Certified correlations of the spin-(1, ½, ½) Heisenberg diamond chain with bonds between its nodes

Each cell n ∈ ℤ has spins aₙ, bₙ and cₙ of lengths 1, ½ and ½ (ħ = 1), and

H = Σₙ [aₙ·bₙ + aₙ·cₙ + bₙ·aₙ₊₁ + cₙ·aₙ₊₁ − 0.5 bₙ·cₙ + 0.5 aₙ·aₙ₊₁].

Bound the mean of O = aₙ·aₙ₊₂, averaged over n, in every ground state, and then other correlations.

Bounds are rounded outwards (lower ones down, upper ones up). Widths come from the printed bounds.

The spectrum of O runs from −2 to 1. A matrix-product state of bond dimension χ = 48 has energy at most U = −2.594 per cell. A ground state of H is a trial state for H + tΣₙO, so if that operator's energy is at least L(t), then t⟨O⟩ ≥ L(t) − U.

For t = 0.25, that operator is the sum of the translates of

K = 0.4 a₁·b₁ + 0.6 a₂·b₂ + 0.4 a₁·c₁ + 0.6 a₂·c₂ + 0.6 b₁·a₂ + 0.4 b₂·a₃ + 0.6 c₁·a₂ + 0.4 c₂·a₃ − 0.25 b₁·c₁ − 0.25 b₂·c₂ + 0.25 a₁·a₂ + 0.25 a₂·a₃ + 0.25 a₁·a₃.

The lowest sectors of K begin at −2.913 for total spin 0, −2.665 for 1 and −2.139 for 2. So ⟨O⟩ ≥ (−2.913 + 2.594)/0.25 ≥ −1.276.

For t = −0.25, take

K = 0.5 a₁·b₁ + 0.5 a₂·b₂ + 0.5 a₁·c₁ + 0.5 a₂·c₂ + 0.5 b₁·a₂ + 0.5 b₂·a₃ + 0.5 c₁·a₂ + 0.5 c₂·a₃ − 0.25 b₁·c₁ − 0.25 b₂·c₂ + 0.25 a₁·a₂ + 0.25 a₂·a₃ − 0.25 a₁·a₃.

The lowest sectors of K begin at −2.560 for total spin 0, −2.7895 for 1 and −2.175 for 2. So ⟨O⟩ ≤ (−2.790 + 2.594)/(−0.25) ≤ 0.784.

Averaged over translations, any state's density matrix on the consecutive sites a₁, b₁, c₁, a₂, b₂, c₂, a₃, b₃, c₃ (written a₁…c₃) has equal marginals on its first and last six spins. Minimizing the energy over all such matrices, at round values of t picked with hindsight from the optimization below, gives:

t | L(t) | ⟨O⟩
−0.2 | −2.7479 | ≤ 0.770
−0.1 | −2.6710 | ≤ 0.770
−0.05 | −2.6342 | ≤ 0.804
0.02 | −2.59697 | ≥ −0.149
0.05 | −2.6007 | ≥ −0.134
0.1 | −2.6109 | ≥ −0.169

With t optimized for each side (in places only coarsely), and shown rounded, the interval closes as follows. Each row rests on separate certificates, which are not printed. Widths are fractions of the operator's spectral range.

best cluster tried of each length, by L(0) | L(0) | best t found (lower, upper) | ⟨O⟩ | width | time
a₁…a₃ | −2.6013 | 0.203, −0.164 | −1.259 to 0.774 | 68% | 0.3 s
a₁…b₃ | −2.5990 | 0.014286, −0.139 | −0.361 to 0.766 | 38% | 1 s
a₁…c₃ | −2.5990 | 0.0396, −0.139 | −0.132 to 0.766 | 30% | 2 s

Without any U, a₁…c₃ allows −2 to 1; with U = −1.62499 (χ = 1), −1.761 to 1; with U = −2.246 (χ = 2), −1.273 to 1; with U = −2.578 (χ = 4), −0.321 to 0.834; with U = −2.5926 (χ = 8), −0.162 to 0.775.

The same method bounds other means. The last two columns, from the density matrix that gives L(0) and from the trial state, are uncertified.

operator | spectral range | proved on a₁…c₃ | width | at L(0) | trial state
aₙ·bₙ | 1.5 | −0.764 to −0.640 | 8.3% | −0.705 | −0.686
bₙ·cₙ | 1 | 0.2477 to 0.25 | 0.23% | 0.2500 | 0.2500
aₙ·aₙ₊₁ | 3 | 0.461 to 0.766 | 10% | 0.688 | 0.550
cₙ·bₙ₊₁ | 1 | 0.121 to 0.196 | 7.5% | 0.172 | 0.143
aₙ·bₙ₊₁ | 1.5 | −0.350 to −0.068 | 19% | −0.279 | −0.137
cₙ·bₙ₊₂ | 1 | −0.032 to 0.196 | 23% | 0.172 | 0.031
aₙ·aₙ₊₂ | 3 | −0.132 to 0.766 | 30% | 0.688 | 0.138
aₙ·bₙ₊₂ | 1.5 | −0.766 to 0.238 | 67% | −0.705 | −0.034

These averages over n have consequences. The spins aₙ and bₙ are entangled for at least some n, as −0.64 < −0.5, the limit for separable states. The term 0.5 aₙ·aₙ₊₁ has a positive mean energy, at least 0.230. The signs of ⟨cₙ·bₙ₊₂⟩, ⟨aₙ·aₙ₊₂⟩ and ⟨aₙ·bₙ₊₂⟩ stay open.